Quantum bond vibrations in a C₁₆H₁₂⁻ skeleton with one four-membered ring, one five-membered ring and one seven-membered ring

In a Su–Schrieffer–Heeger model without Coulomb terms, 17 π electrons in all, each of spin ½, move on 16 carbon atoms, bonded along 1–2–3–4–5–6–7–8–9–10–4, 3–11–12–13–14–15–16–12, 5–11. The one-electron matrix h has −t on each of the 18 bonds, and each t is the coordinate of its own untruncated oscillator, with the potential (t − 1)²/κ and the quantum ω. In units of an unstrained bond's hopping, κ = 0.8 and ω = 0.2. Enclose the ground energy E, counted from the free oscillators' zero-point energy.

Bounds are rounded outwards (lower ones down, upper ones up), and both terms of a bond's energy are rounded so as to lower it. The tables' gaps come from the printed numbers.

At t = 1, det(x + h) = (x² + x − 1)(x¹⁴ − x¹³ − 16x¹² + 15x¹¹ + 95x¹⁰ − 82x⁹ − 266x⁸ + 206x⁷ + 364x⁶ − 238x⁵ − 228x⁴ + 106x³ + 55x² − 11x − 1). The occupied Hückel levels are −2.541, −2.037, −1.701, −1.349, −1.149, −0.886, −0.618, −0.233, 0.070, the last singly, which give −20.958. A Lewis structure that doubles 1–2, 3–4, 5–6, 7–8, 9–10, 11–12, 13–14, at t = 1.8, gives E ≤ −7·2.8 = −19.6.

At any geometry the electrons' energy is at least −tr|X| + μ, with X = h − μ, and tr|X| ≤ tr(A + XA⁻¹X)/2 for every matrix A > 0. That is quadratic in the t's, so H lies above a set of softened harmonic oscillators. For μ = 0 and a diagonal A, each atom adds −A/2. A bond gains −ct², with c the mean of 1/A on its two atoms, and its ground energy is −c/(1 − κc) + (ω/2)(√(1 − κc) − 1).
A = 2.3, as in McClelland's bound, gives E ≥ −16·1.15 − 18(0.6667 + 0.0193) = −30.748. Better, take A = 1.7 on the one atom with one bond, 2.2 on the ten atoms with two bonds and 2.6 on the five atoms with three bonds:
one bond of type 1–2: c = 195/374, 1 − κc = 109/187, energy −0.8945 − 0.0237
seven bonds of type 2–2: c = 5/11, 1 − κc = 7/11, energy −0.7143 − 0.0203
five bonds of type 2–3: c = 60/143, 1 − κc = 95/143, energy −0.6316 − 0.0185
five bonds of type 3–3: c = 5/13, 1 − κc = 9/13, energy −0.5556 − 0.0168
So E ≥ −(1·1.7 + 10·2.2 + 5·2.6)/2 − 1·0.9182 − 7·0.7346 − 5·0.6501 − 5·0.5724 = −30.5229.

From above, relaxing the bonds to t = 1 + κp, with p the bond order, moves the levels to −3.57, −3.02, −2.53, −2.04, −1.80, −1.27, −0.99, −0.41, 0.11, at an elastic cost of 5.131. From the unrounded levels, that determinant gives E ≤ −26.050, and mixing in states with one phonon and one electron–hole pair gives E ≤ −26.188 (20 ms). The tables give upper minus lower bound relative to the upper bound's gain over Hückel, here 5.230. The choice A = |X|, with μ at the Fermi level, makes the inequality exact at one geometry, but here μ lies on the half-filled level, so |X| is singular. The first two rows are worked above, and the last bound is a separate certificate with a full matrix A.
A | E ≥ | gap
a number | −30.748 | 87%
by number of bonds | −30.5229 | 83%
optimized (20 ms) | −26.937 | 14%

The optimized A leaves frequencies of 0.32 to 0.84 times ω. Against the determinant it loses 0.887, 29% of that in the potential's minimum and 71% in zero-point energy, while the phonon admixture gains 0.138. Uncertified:
bonds | relaxed t | mean t in the lower bound
1–2 | 1.72 | 1.70
2–3 | 1.33 | 1.34
3–4 | 1.36 | 1.36
3–11 | 1.46 | 1.41
4–5 | 1.25 | 1.24
4–10 | 1.54 | 1.51
5–6 | 1.57 | 1.52
5–11 | 1.32 | 1.35
6–7 | 1.45 | 1.48
7–8 | 1.53 | 1.50
8–9 | 1.50 | 1.50
9–10 | 1.49 | 1.48
11–12 | 1.36 | 1.35
12–13, 12–16 | 1.45 | 1.44
13–14, 15–16 | 1.56 | 1.55
14–15 | 1.47 | 1.47

one change | range of relaxed t | E ≥, optimized A | E ≤ | gap
ω = 0.03 | as above | −26.356 | −26.073 | 5.5%
ω = 0.3 | as above | −27.243 | −26.245 | 19%
ω = 0.5 | as above | −27.805 | −26.344 | 27%
ω = 1 | as above | −29.060 | −26.538 | 45%
κ = 0.1 | 1.04 to 1.09 | −21.785 | −21.615 | 26%
κ = 0.2 | 1.07 to 1.17 | −22.543 | −22.270 | 21%
κ = 0.3 | 1.10 to 1.26 | −23.288 | −22.924 | 19%
κ = 1.2 | 1.33 to 2.11 | −29.833 | −28.804 | 13%
κ = 1.5 | 1.35 to 2.41 | −32.015 | −30.777 | 13%